Dicke model of 4 qubits with a diamagnetic term

N = 4 qubits with Pauli matrices X, Y, Z couple to an untruncated mode through q = a + a† and y = ΣXᵢ/√N. In units of a's quantum,
H = a†a + ΣZᵢ + 0.25q² + 0.4qy.
Enclose the ground energy E over all spin sectors, and ⟨q²⟩.

Bounds and percentage ranges are rounded outwards (lower ends down, upper ends up), and product states' energies are rounded up. Gaps and percentage errors come from the printed numbers.

With |A|² = A†A, a†a = |a − a†|²/4 + q²/4 − 1/2, so the commuting coordinates x = (q, y) have the potential xᵀKx/4, with K = [2, 0.8; 0.8, 0]. The qubits' splitting is Δ = 2. If their total spin were an oscillator (Holstein–Primakoff), the squared frequencies would be the eigenvalues of diag(1, 2)(K + diag(0, 2)), so z² − 6z + 6.72 = 0 and z ≈ 1.49, 4.51. The unrounded roots estimate E as (Σ√z − 3)/2 − 4 ≈ −3.82783. A product state with ⟨X⟩ = 0, and each mode in its best Gaussian state, gives E ≤ −3.79289. Ritz's method on 405 permutation-symmetric states about it gives E ≤ −3.82746, a gain of C ≈ 0.0346.

From below, subtract |A|²/4 for one operator A on each mode and each qubit, as if the ground state were a Gaussian in x.
For a: A = (a − a†) + 1.373q + 0.239y. Its commutator leaves (1.373 − 1)/2 = 0.1865.
For a qubit: A = −icY + 1.424(X − y/√4) + (0.336q + 1.403y)/√4. Its own X has the weight 1.424 + (1.403 − 1.424)/4 = 1.41875, so c = 2/1.41875 ≈ 1.40969 makes the commutator supply Z. In the sum over the group, Σ(X − y/√N)² = N − y² and its cross terms cancel, so the group costs 4(c² + 1.424²)/4 ≤ 4.01501.
Let W's rows be the linear forms in x that end each A. What is left of K is
K + diag(0, 1.424²) − WᵀW = [0.001975, 0.000445; 0.000445, 0.002246].
That is positive semidefinite, with the nonzero pivots 0.0020, 0.0021, so E ≥ 0.1865 − 4.01501 = −3.82851.

With more digits, and with parts of W left out:
restriction | lower bound | gap/C | time
no x in the mode's A (adiabatic) | −4.501 | 19 | 9 ms
W diagonal | −4.167 | 9.8 | 10 ms
no q in the qubits' A | −3.876 | 1.4 | 10 ms
no y in the mode's A | −3.852 | 0.71 | 10 ms
no restriction | −3.82759 | 0.0038 | 10 ms
The oscillator estimate is too low by 0.69% to 1.1% of C.

Re-optimized squares give H + 0.01q² ≥ −3.82004 and H − 0.01q² ≥ −3.83523. Subtracting E ≤ −3.82746 and dividing shows 0.742 ≤ ⟨q²⟩ ≤ 0.777 in the ground state, where a's vacuum has 1.

With one thing changed, and C taken afresh in each row:
change | product state's energy (⟨X⟩ = 0) | oscillator estimate | E | gap/C
mode–qubit couplings × 0.25 | −3.7928932 | −3.7949708 | [−3.7949702, −3.7949695] | 3.4e-4
× 0.5 | −3.7928932 | −3.8012826 | [−3.8012695, −3.8012630] | 7.8e-4
× 0.75 | −3.792893 | −3.812080 | [−3.812009, −3.811974] | 0.0018
× 1.5 | −3.79289 | −3.87785 | [−3.87619, −3.87536] | 0.010
× 2 | −3.7928 | −3.9675 | [−3.9584, −3.9540] | 0.027
each N × 4 | −15.792893 | −15.827831 | [−15.827770, −15.827737] | 9.5e-4
each N × 20 | −79.7928932 | −79.8278313 | [−79.8278206, −79.8278124] | 2.3e-4